Is there a gap in a chain of 3 species with biased exchange?

Each site of an infinite chain has the states |0⟩, |1⟩, |2⟩, and H = Σhᵢ, where hᵢ acts on 2 consecutive sites as P₁ + P₂ + P₃, with orthogonal projectors on
P₁: 3|01⟩ − |10⟩
P₂: |02⟩ − 4|20⟩
P₃: 2|12⟩ − 3|21⟩
Bound Δ, the infimum of the positive spectrum over all finite defects and domain walls between zero-energy states.

All bounds are rounded outwards (lower ones down, upper ones up). The percentage after “at least” comes from the printed bounds, and is rounded down.

The moves conserve the counts N(1) and N(2). Up to period 3, the repeating patterns on which no term acts are 0, 1 and 2.

Upper bounds. H maps a finite defect in such patterns only to other shapes and positions of it, and any positive level among these is at least Δ (z is the Bloch phase per step, tried at ±1). A search of hundreds of defects for low levels gave these examples:
- …000 2 000… only hops, in steps of 1. On it 17H = 17 − 4z − 4z⁻¹. At z = 1 this is 9/17.
- …000 1 000… only hops, in steps of 1. On it 10H = 10 − 3z − 3z⁻¹. At z = 1 this is 2/5.
- …111 2 111… only hops, in steps of 1. On it 13H = 13 − 6z − 6z⁻¹. At z = 1 this is 1/13.

On 3 sites, h₁+h₂ splits the strings on which it acts into connected classes:
001 010 100 (and 1 more with this spectrum): [[9,−3,0], [−3,10,−3], [0,−3,1]]/10, eigenvalues 0, 7/10, 13/10
002 020 200 (and 1 more with this spectrum): [[1,−4,0], [−4,17,−4], [0,−4,16]]/17, eigenvalues 0, 13/17, 21/17
012 021 102 120 201 210: [[2669,−1020,−663,0,0,0], [−1020,1660,0,0,−520,0], [−663,0,351,−520,0,0], [0,0,−520,2760,0,−1020], [0,−520,0,0,4069,−663], [0,0,0,−1020,−663,1751]]/2210, characteristic polynomial x(x − 2)(34x² − 68x + 25)², eigenvalues 0, (34 − 3√34)/34 (×2), (34 + 3√34)/34 (×2), 2
112 121 211 (and 1 more with this spectrum): [[4,−6,0], [−6,13,−6], [0,−6,9]]/13, eigenvalues 0, 7/13, 19/13

Lower bounds. Let εₘ be the least nonzero level of m consecutive terms with open ends. Terms more than 1 apart commute, so their products are ≥ 0, and ‖h‖ ≤ 1. Squaring the block and adding its translates, as Knabe did, then gives Δ ≥ (mεₘ − 1)/(m − 1), which no length below makes positive. Gosset and Mozgunov's weights j(m + 1 − j) on the terms give (28/27)(ε₆ − 3/28) at m = 6. A semidefinite program also finds a γ for which H² − γH splits into positive m-term pieces and positive distant products, so Δ ≥ γ.
m | largest matrix | εₘ ≥ | in the class of | Gosset–Mozgunov | unknowns in the program | γ | seconds
2 | 6 | 0.4855 | 012 | none | 3 | 0.0769230 | 0.02
3 | 12 | 0.3052 | 0112 | 0.00722 | – | not run | <0.01
4 | 30 | 0.2236 | 01112 | 0.0280 | – | not run | 0.01
5 | 90 | 0.1798 | 011112 | 0.0404 | – | not run | 0.03
6 | 210 | 0.1534 | 0111112 | 0.0479 | – | not run | 0.1

A short certificate, checked exactly, is M = {h₁,h₂} + ΣᵢΣ_P aᵢ(P) Pᵢ ≥ 0, where h = ΣP:
projector | a₁, a₂ | 1 − Σa
P₁ | 2/3, 10/39 | 1/13
P₂ | 1/4, 35/52 | 1/13
P₃ | 6/13, 6/13 | 1/13
The anticommutators have total weight 1 at distance 1, as in H², and farther terms commute and have products ≥ 0. So the translates of M add up to at most H² − (1/13)H, and Δ ≥ 1/13. On each class of connected states on which a term acts, M is
001 010 100 (and 1 more with this spectrum): [[900,−1353,351], [−1353,3142,−897], [351,−897,260]]/3900, eigenvalues 0, 0.0714, 1.03
002 020 200 (and 1 more with this spectrum): [[595,−2588,832], [−2588,11405,−4212], [832,−4212,3536]]/15028, eigenvalues 0, 0.116, 0.918
012 021 102 120 201 210: eigenvalues 0, 0.00895, 0.0129, 1.58, 1.62, …
112 121 211 (and 1 more with this spectrum): [[24,−60,36], [−60,150,−90], [36,−90,54]]/169, eigenvalues 0 (×2), 228/169

The certificate meets the last defect's level, so Δ = 1/13 exactly. The level ε₆ exceeds Δ by at least 99%.